H⁻ with a screening length of 25: a lower bound from the local energy, built term by term

Electrons 1 and 2 move around a fixed nucleus of charge 1. Their distances from it are a and b, and from each other u, and ∇ acts on the coordinates of both. A plasma screens each interaction over a length of 25. E is the ground-state energy. In atomic units
  H = −∇²/2 + V, with V = −exp(−0.04a)/a − exp(−0.04b)/b + exp(−0.04u)/u.
A large variational calculation gives E ≈ −0.48857 (computed). The task is to prove a lower bound without a basis set.

For x ≥ 0, 1 − 2x/(2 + x) ≤ exp(−x) ≤ 1 − 12x/(12 + 6x + x²). So for lower bounds V may be replaced by the smaller, rational
  V = −1/a − 1/b + 1/u − 2/(50 + u) + 300/(7500 + 150a + a²) + 300/(7500 + 150b + b²).
The configurations are |a − b| ≤ u ≤ a + b. The cosines of the triangle's angles at 1, 2 and the nucleus are c₁ = (a² + u² − b²)/(2au), c₂ = (b² + u² − a²)/(2bu) and c = (a² + b² − u²)/(2ab). The lowest state is unique and has no nodes, so it is a function of a, b and u that is symmetric in a and b. With Δ = ∇²,
  |∇a|² = 1, |∇b|² = 1, |∇u|² = 2, ∇a·∇b = 0, ∇a·∇u = c₁, ∇b·∇u = c₂, Δa = 2/a, Δb = 2/b, Δu = 4/u.

The local energy of φ = exp(−S) is
  W = Hφ/φ = V + ΔS/2 − |∇S|²/2.
For any state ψ of this form, integration by parts gives ⟨ψ|H − W|ψ⟩ = ∫|∇ψ − ψ∇φ/φ|²/2 ≥ 0, so E ≥ inf W (Barta's inequality). Here S must be finite inside the region. It may have cusps, but no kink across a surface, which would add a delta function to W. W is concave in the coefficients of S, so optimizing them is a convex problem with one constraint for each configuration, and only a few constraints are active. Adding a multiple of f to S changes W at the rate Δf/2 − ∇S·∇f. It can raise the best bound by at most its coefficient times the sum of these rates, weighted by the active constraints' Lagrange multipliers. Limits are for ε → 0⁺. Where W diverges, the constraint is that its leading coefficient is not negative, and the rates are those of that coefficient. The rates use the printed coefficients. Multipliers and optimized values are only computed. The multipliers add up to 1, apart from those where W diverges, and negligible ones are left out. “Proved” means that W ≥ the bound, with its denominators cleared, was verified rigorously for all configurations by Bernstein subdivision. Proved bounds are rounded down, and the gaps and their percentages come from the bounds and E as printed.

Start with S = α(a + b) + βu, for which
  W = (α − 1)/a + (α − 1)/b + (2β + 1)/u − α² − β² − αβc₁ − αβc₂ − 2/(50 + u) + 300/(7500 + 150a + a²) + 300/(7500 + 150b + b²).
With β = 0.001 and α = 1, E ≥ −1.01 is proved, which leaves a gap of 0.52 to the computed E.
At the optimum, the active constraints are:
  (1) a = 2/ε, b = 1/ε, u = 1/ε (both far away, in line on the same side of the nucleus): W → −α² − β², multiplier 1
  (2) a = 2 + ε, b = ε, u = 2 (electron 2 at the nucleus, in line on the same side of the nucleus): εW → α − 1, multiplier 2

Each new term comes from a scan of simple ones, with constants sized from the variational wave function. Every candidate in turn is added, with all the coefficients roughly optimized, and one is picked by how much of the gap it closes, with a penalty for a long Δf. The other candidates shown are sampled afterwards, favouring those that gain, but leaving out any that beat it or nearly tie. Pairs of the candidates shown are tried too, though some may be skipped. A pair is kept only if it looks clearly better than those tried that include the term picked and have no tiny coefficient. The search also tries dropping a term that it added earlier, or changing any constant in it. These tries are reported only when they are adopted.

Round 1. About 110 candidates are tried for a term γf, including these:
  f = (a − b)²/(5 + u), Δf = 4(a − b)/(a(5 + u)) − 4(a − b)/(b(5 + u)) + 4/(5 + u) − 4(a − b)²/(u(5 + u)²) + 4(a − b)(c₂ − c₁)/(5 + u)² + 4(a − b)²/(5 + u)³.
  f = (b − u)/(10 + a) + (a − u)/(10 + b), Δf = 2/(b(10 + a)) − 4/(u(10 + a)) − 2(b − u)/(a(10 + a)²) + 2c₁/(10 + a)² + 2(b − u)/(10 + a)³ + 2/(a(10 + b)) − 4/(u(10 + b)) − 2(a − u)/(b(10 + b)²) + 2c₂/(10 + b)² + 2(a − u)/(10 + b)³.
  f = ln(3 + a + b − u), Δf = 2/(a(3 + a + b − u)) + 2/(b(3 + a + b − u)) − 4/(u(3 + a + b − u)) − 2(2 − c₁ − c₂)/(3 + a + b − u)².
  f = au/(a + u) + bu/(b + u).
  f = ln(10 + a) + ln(10 + b), Δf = 2/(a(10 + a)) − 1/(10 + a)² + 2/(b(10 + b)) − 1/(10 + b)².
  f = ln(100 + a² + u²) + ln(100 + b² + u²), Δf = 18/(100 + a² + u²) − 4a²/(100 + a² + u²)² − 8u²/(100 + a² + u²)² − 8auc₁/(100 + a² + u²)² + 18/(100 + b² + u²) − 4b²/(100 + b² + u²)² − 8u²/(100 + b² + u²)² − 8buc₂/(100 + b² + u²)².
One more from the sample is left out, because its weighted sum of rates is unreliable.
With all the coefficients optimized again:
  f | rates at (1), (2) | weighted sum | best γ | bound
  (a − b)²/(5 + u) | −0.002, −0.57 | −1.1 | no gain (meaning under about 1% of what is left to gain)
  (b − u)/(10 + a) + (a − u)/(10 + b) | 0, 0.083 | 0.17 | no gain
  ln(3 + a + b − u) | 0, 0.33 | 0.66 | 0.065 | −0.97
  au/(a + u) + bu/(b + u) | −0.36, 1 | 1.6 | 0.34 | −0.80
  ln(10 + a) + ln(10 + b) | 0, 0.1 | 0.2 | 14 | −0.63
  ln(100 + a² + u²) + ln(100 + b² + u²) | 0, 0 | 0 | no gain
Keep ln(10 + a) + ln(10 + b), so that S = α(a + b) + βu + γ(ln(10 + a) + ln(10 + b)).
With γ = 13, β = −0.03 and α = −0.25, E ≥ −0.636 is proved, which leaves a gap of 0.15.
At the optimum, the active constraints are:
  (1) a = 5.52, b = 0.58, u = 4.94 (in line on the same side of the nucleus): multiplier 0.51
  (2) a = 2.2, b = 1.3, u = 3.5 (in line on opposite sides of the nucleus): multiplier 0.46
  (3) a = 1/ε + 0.66, b = 0.66, u = 1/ε (electron 1 far away, in line on the same side of the nucleus): multiplier 0.03
Constraint (1) lies on a = b + ℓ, u = ℓ for some ℓ, where
  W = (α − 1)/b + (2β + 1)/ℓ + γ/(b(10 + b)) − γ/(2(10 + b)²) + γ/((10 + b + ℓ)(b + ℓ)) − γ/(2(10 + b + ℓ)²) − 2/(50 + ℓ) + 300/(7500 + 150b + 150ℓ + b² + 2bℓ + ℓ²) + 300/(7500 + 150b + b²) + (α − 1)/(b + ℓ) − (α + β + γ/(10 + b + ℓ))²/2 − (α − β + γ/(10 + b))²/2.

Round 2. About 110 candidates are tried for a term δf, including these:
  f = (a − b)²/(5 + a + b), Δf = 4(a − b)/(a(5 + a + b)) − 4(a − b)/(b(5 + a + b)) + 4/(5 + a + b) − 2(a − b)²/(a(5 + a + b)²) − 2(a − b)²/(b(5 + a + b)²) + 4(a − b)²/(5 + a + b)³.
  f = ab/(10 + a + b + u), Δf = 2a/(b(10 + a + b + u)) + 2b/(a(10 + a + b + u)) − 2a(2 + c₂)/(10 + a + b + u)² − 4ab/(u(10 + a + b + u)²) − 2b(2 + c₁)/(10 + a + b + u)² + 4ab(2 + c₁ + c₂)/(10 + a + b + u)³.
  f = 1/(10 + a + u) + 1/(10 + b + u), Δf = −2/(a(10 + a + u)²) − 4/(u(10 + a + u)²) + 2(3 + 2c₁)/(10 + a + u)³ − 2/(b(10 + b + u)²) − 4/(u(10 + b + u)²) + 2(3 + 2c₂)/(10 + b + u)³.
  f = abu/(30 + a + b + u)³.
  f = (a − b)²/(2 + u), Δf = 4(a − b)/(a(2 + u)) − 4(a − b)/(b(2 + u)) + 4/(2 + u) − 4(a − b)²/(u(2 + u)²) + 4(a − b)(c₂ − c₁)/(2 + u)² + 4(a − b)²/(2 + u)³.
  f = (a − b)²/(10 + u), Δf = 4(a − b)/(a(10 + u)) − 4(a − b)/(b(10 + u)) + 4/(10 + u) − 4(a − b)²/(u(10 + u)²) + 4(a − b)(c₂ − c₁)/(10 + u)² + 4(a − b)²/(10 + u)³.
With all the coefficients optimized again:
  f | rates at (1), (2), (3) | weighted sum | best δ | bound
  (a − b)²/(5 + a + b) | −0.82, 0.19, −1.3 | −0.37 | −0.079 | −0.613
  ab/(10 + a + b + u) | 0.17, −0.043, 0.26 | 0.075 | 0.36 | −0.613
  1/(10 + a + u) + 1/(10 + b + u) | −0.0068, 0.014, 0 | 0.0030 | 10 | −0.616
  abu/(30 + a + b + u)³ | 0.00021, −0.000064, 0 | 0.000078 | 180 | −0.623
  (a − b)²/(2 + u) | −2.0, 0.33, −1.8 | −0.92 | −0.10 | −0.580
  (a − b)²/(10 + u) | −0.76, 0.12, −1.8 | −0.39 | −0.11 | −0.602
Keep (a − b)²/(2 + u), so that S = α(a + b) + βu + γ(ln(10 + a) + ln(10 + b)) + δ(a − b)²/(2 + u).
With δ = −0.1, γ = 10, β = −0.094 and α = 0, E ≥ −0.582 is proved, which leaves a gap of 0.093.
At the optimum, the active constraints are:
  (1) a = 4.86, b = 1.02, u = 4.44 (60° apart as seen from the nucleus): multiplier 0.68
  (2) a = 1.5, b = 1.5, u = 3 (in line on opposite sides of the nucleus): multiplier 0.32
  (3) a = ε + ε², b = ε², u = ε (both at the nucleus, in line on the same side of the nucleus): ε²W → α + γ/10 − 1, multiplier 0.27
Constraint (2) lies on a = 0.5u, b = 0.5u, where
  W = (4α + 2β − 3)/u + 4γ/(u(10 + 0.5u)) − γ/(10 + 0.5u)² + 2δ/(2 + u) − 2/(50 + u) + 600/(7500 + 75u + 0.25u²) − (α + β + γ/(10 + 0.5u))².

Round 3. About 110 candidates are tried for a term ηf, including these:
  f = ln(100 + u²), Δf = 12/(100 + u²) − 8u²/(100 + u²)².
  f = (a − b)²/(2 + a + b)², Δf = 4(a − b)/(a(2 + a + b)²) − 4(a − b)/(b(2 + a + b)²) + 4/(2 + a + b)² − 4(a − b)²/(a(2 + a + b)³) − 4(a − b)²/(b(2 + a + b)³) + 12(a − b)²/(2 + a + b)⁴.
  f = ab/(2 + a + b), Δf = 2a/(b(2 + a + b)) + 2b/(a(2 + a + b)) − 4a/(2 + a + b)² − 4b/(2 + a + b)² + 4ab/(2 + a + b)³.
  f = ln(10 + a − b + u) + ln(10 − a + b + u).
  f = (a − b)²/(5 + a + b)³, Δf = 4(a − b)/(a(5 + a + b)³) − 4(a − b)/(b(5 + a + b)³) + 4/(5 + a + b)³ − 6(a − b)²/(a(5 + a + b)⁴) − 6(a − b)²/(b(5 + a + b)⁴) + 24(a − b)²/(5 + a + b)⁵.
One more from the sample is left out, because its weighted sum of rates is unreliable.
With all the coefficients optimized again:
  f | rates at (1), (2), (3) | weighted sum | best η | bound
  ln(100 + u²) | 0.037, −0.033, 0 | 0.015 | 0.40 | −0.576
  (a − b)²/(2 + a + b)² | 0.049, 0.08, 0 | 0.059 | 0.23 | −0.571
  ab/(2 + a + b) | −0.12, −0.13, 0 | −0.12 | −0.43 | −0.548
  ln(10 + a − b + u) + ln(10 − a + b + u) | 0.045, −0.16, 0 | −0.021 | −0.70 | −0.575
  (a − b)²/(5 + a + b)³ | 0.0025, 0.0039, 0 | 0.0029 | 6.8 | −0.568
Keep ab/(2 + a + b), so that S = α(a + b) + βu + γ(ln(10 + a) + ln(10 + b)) + δ(a − b)²/(2 + u) + ηab/(2 + a + b).
With η = −0.4, δ = −0.22, γ = 6, β = −0.16 and α = 0.4, E ≥ −0.55 is proved, which leaves a gap of 0.061.
At the optimum, the active constraints are:
  (1) a = 4.13, b = 0.98, u = 3.85 (67° apart as seen from the nucleus): multiplier 0.77
  (2) a = 510.75, b = 0.75, u = 511.5 (in line on opposite sides of the nucleus): multiplier 0.23
  (3) a = ε + ε², b = ε², u = ε (both at the nucleus, in line on the same side of the nucleus): ε²W → α + γ/10 − 1, multiplier 0.11

Round 4. About 110 candidates are tried for a term ζf, including these:
  f = b/(10 + a + u) + a/(10 + b + u).
  f = ln(10 + a − b + u) + ln(10 − a + b + u).
  f = ln(30 + u²), Δf = 12/(30 + u²) − 8u²/(30 + u²)².
  f = (a − b)²/(2 + a + b), Δf = 4(a − b)/(a(2 + a + b)) − 4(a − b)/(b(2 + a + b)) + 4/(2 + a + b) − 2(a − b)²/(a(2 + a + b)²) − 2(a − b)²/(b(2 + a + b)²) + 4(a − b)²/(2 + a + b)³.
  f = u/(20 + a + b), Δf = 4/(u(20 + a + b)) − 2(c₁ + c₂)/(20 + a + b)² − 2u/(a(20 + a + b)²) − 2u/(b(20 + a + b)²) + 4u/(20 + a + b)³.
  f = ln(20 + (a − u)²) + ln(20 + (b − u)²).
With all the coefficients optimized again:
  f | rates at (1), (2), (3) | weighted sum | best ζ | bound
  b/(10 + a + u) + a/(10 + b + u) | −0.021, 0.0017, 0.1 | −0.0048 | −2.1 | −0.543
  ln(10 + a − b + u) + ln(10 − a + b + u) | 0.040, −0.084, 0 | 0.011 | 0.69 | −0.543
  ln(30 + u²) | 0.072, −0.0042, 0 | 0.054 | 0.65 | −0.530
  (a − b)²/(2 + a + b) | 0.16, −0.85, 0 | −0.072 | −0.060 | −0.546
  u/(20 + a + b) | 0.014, −0.0025, 0 | 0.010 | 2.0 | −0.538
  ln(20 + (a − u)²) + ln(20 + (b − u)²) | 0.15, −0.036, 0 | 0.11 | 0.12 | −0.538
Keep ln(30 + u²), so that S = α(a + b) + βu + γ(ln(10 + a) + ln(10 + b)) + δ(a − b)²/(2 + u) + ηab/(2 + a + b) + ζ ln(30 + u²).
With ζ = 0.6, η = −0.57, δ = −0.3, γ = 5, β = −0.289 and α = 0.51, E ≥ −0.532 is proved, which leaves a gap of 0.043.
At the optimum, the active constraints are:
  (1) a = 5.09, b = 1.35, u = 4.89 (74° apart as seen from the nucleus): multiplier 0.61
  (2) a = 6.67, b = 0.52, u = 7.19 (in line on opposite sides of the nucleus): multiplier 0.23
  (3) a = 2.16, b = 0.88, u = 1.91 (62° apart as seen from the nucleus): multiplier 0.16
  (4) a = ε + ε², b = ε², u = ε (both at the nucleus, in line on the same side of the nucleus): ε²W → α + γ/10 − 1, multiplier 0.075

Round 5. About 110 candidates are tried for a term κf, including these:
  f = abu/(3 + a + b + u)³.
  f = 1/(2 + a + u) + 1/(2 + b + u), Δf = −2/(a(2 + a + u)²) − 4/(u(2 + a + u)²) + 2(3 + 2c₁)/(2 + a + u)³ − 2/(b(2 + b + u)²) − 4/(u(2 + b + u)²) + 2(3 + 2c₂)/(2 + b + u)³.
  f = (a − b)²/(5 + a + b)³.
  f = ln(10 + (a − b)²), Δf = 4(a − b)/(a(10 + (a − b)²)) − 4(a − b)/(b(10 + (a − b)²)) + 4/(10 + (a − b)²) − 8(a − b)²/(10 + (a − b)²)².
  f = (a − b)²/(5 + u)², Δf = 4(a − b)/(a(5 + u)²) − 4(a − b)/(b(5 + u)²) + 4/(5 + u)² − 8(a − b)²/(u(5 + u)³) + 8(a − b)(c₂ − c₁)/(5 + u)³ + 12(a − b)²/(5 + u)⁴.
  f = (b − u)²/(1 + a) + (a − u)²/(1 + b).
  f = ln(3 + a + b + u), Δf = 2/(a(3 + a + b + u)) + 2/(b(3 + a + b + u)) + 4/(u(3 + a + b + u)) − 2(2 + c₁ + c₂)/(3 + a + b + u)².
With all the coefficients optimized again:
  f | rates at (1), (2), (3), (4) | weighted sum | best κ | bound
  abu/(3 + a + b + u)³ | −0.0032, 0.0066, −0.0024, 0 | −0.00082 | −4.7 | −0.527
  1/(2 + a + u) + 1/(2 + b + u) | 0.010, 0.012, −0.021, −0.25 | −0.013 | −0.13 | −0.529
  (a − b)²/(5 + a + b)³ | 0.0035, −0.0092, 0.0033, 0 | 0.00055 | 2.8 | −0.529
  ln(10 + (a − b)²) | 0.0028, −0.33, 0.081, 0 | −0.061 | −0.15 | −0.524
  (a − b)²/(5 + u)² | 0.014, −0.031, 0.012, 0 | 0.0033 | 0.34 | −0.529
  (b − u)²/(1 + a) + (a − u)²/(1 + b) | 1.3, −3.7, 1.7, 0 | 0.21 | 0.0047 | −0.529
  ln(3 + a + b + u) | −0.035, −0.027, 0.082, 0.33 | 0.010 | 0.095 | −0.529
Keep ln(10 + (a − b)²), so that S = α(a + b) + βu + γ(ln(10 + a) + ln(10 + b)) + δ(a − b)²/(2 + u) + ηab/(2 + a + b) + ζ ln(30 + u²) + κ ln(10 + (a − b)²).
With κ = −0.14, ζ = 0.7, η = −0.53, δ = −0.27, γ = 5.3, β = −0.28 and α = 0.47, E ≥ −0.525 is proved, which leaves a gap of 0.036.
At the optimum, the active constraints are:
  (1) a = 5.27, b = 1.43, u = 5.15 (77° apart as seen from the nucleus): multiplier 0.56
  (2) a = 2.39, b = 1.17, u = 2.33 (73° apart as seen from the nucleus): multiplier 0.24
  (3) a = 8.45, b = 0.55, u = 9 (in line on opposite sides of the nucleus): multiplier 0.16
  (4) a = 1/ε + 0.37, b = 0.37, u = 1/ε (electron 1 far away, in line on the same side of the nucleus): multiplier 0.04
  (5) a = ε + ε², b = ε², u = ε (both at the nucleus, in line on the same side of the nucleus): ε²W → α + γ/10 − 1, multiplier 0.13
Constraint (4) lies on a = 1/ε + b, u = 1/ε, where
  W → (α − 2δ + η − 1)/b − (α + β + δ)²/2 + γ/(b(10 + b)) − γ/(2(10 + b)²) + 300/(7500 + 150b + b²) − (α − β − δ + η + γ/(10 + b))²/2.

Round 6. About 100 candidates are tried for a term νf, including these:
  f = ln(1 + a) + ln(1 + b), Δf = 2/(a(1 + a)) − 1/(1 + a)² + 2/(b(1 + b)) − 1/(1 + b)².
  f = (b − u)²/(3 + a) + (a − u)²/(3 + b).
  f = (b − u)²/(1 + a) + (a − u)²/(1 + b).
  f = (a − b)²/(5 + u)².
  f = ab/(5 + a + b), Δf = 2a/(b(5 + a + b)) + 2b/(a(5 + a + b)) − 4a/(5 + a + b)² − 4b/(5 + a + b)² + 4ab/(5 + a + b)³.
  f = (a − u)²/(10 + a + u) + (b − u)²/(10 + b + u).
With all the coefficients optimized again:
  f | rates at (1), (2), (3), (4), (5) | weighted sum | best ν | bound
  ln(1 + a) + ln(1 + b) | −0.25, −0.20, 0.31, 0.98, 1 | 0.031 | 0.035 | −0.523
  (b − u)²/(3 + a) + (a − u)²/(3 + b) | 0.85, 0.92, −2.8, −1.3, 0 | 0.20 | 0.010 | −0.522
  (b − u)²/(1 + a) + (a − u)²/(1 + b) | 1.2, 1.5, −3.7, −1.6, 0 | 0.38 | 0.0059 | −0.522
  (a − b)²/(5 + u)² | 0.021, 0.027, −0.015, 0, 0 | 0.016 | 0.96 | −0.516
  ab/(5 + a + b) | −0.17, −0.062, 0.44, 1.7, 0 | 0.028 | 0.32 | −0.518
  (a − u)²/(10 + a + u) + (b − u)²/(10 + b + u) | 0.38, 0.34, −1.5, −4.0, 0 | −0.11 | −0.032 | −0.522
Keep (a − b)²/(5 + u)², so that S = α(a + b) + βu + γ(ln(10 + a) + ln(10 + b)) + δ(a − b)²/(2 + u) + ηab/(2 + a + b) + ζ ln(30 + u²) + κ ln(10 + (a − b)²) + ν(a − b)²/(5 + u)².
With ν = 1, κ = −0.22, ζ = 0.8, η = −0.56, δ = −0.31, γ = 5.3, β = −0.292 and α = 0.48, E ≥ −0.517 is proved, which leaves a gap of 0.028.
The search went further, but those steps are left out, as each gained little or was not proved.

In all, S = 0.48(a + b) − 0.292u + 5.3(ln(10 + a) + ln(10 + b)) − 0.31(a − b)²/(2 + u) − 0.56ab/(2 + a + b) + 0.8 ln(30 + u²) − 0.22 ln(10 + (a − b)²) + (a − b)²/(5 + u)²
gives E ≥ −0.517. The gap is 5.5% of the first one. Optimized, all the terms give −0.516, and leaving out one that was added earlier would give:
  without ln(10 + a) + ln(10 + b): −0.89
  without (a − b)²/(2 + u): −0.586
  without ab/(2 + a + b): −0.578
  without ln(30 + u²): −0.543
  without ln(10 + (a − b)²): −0.529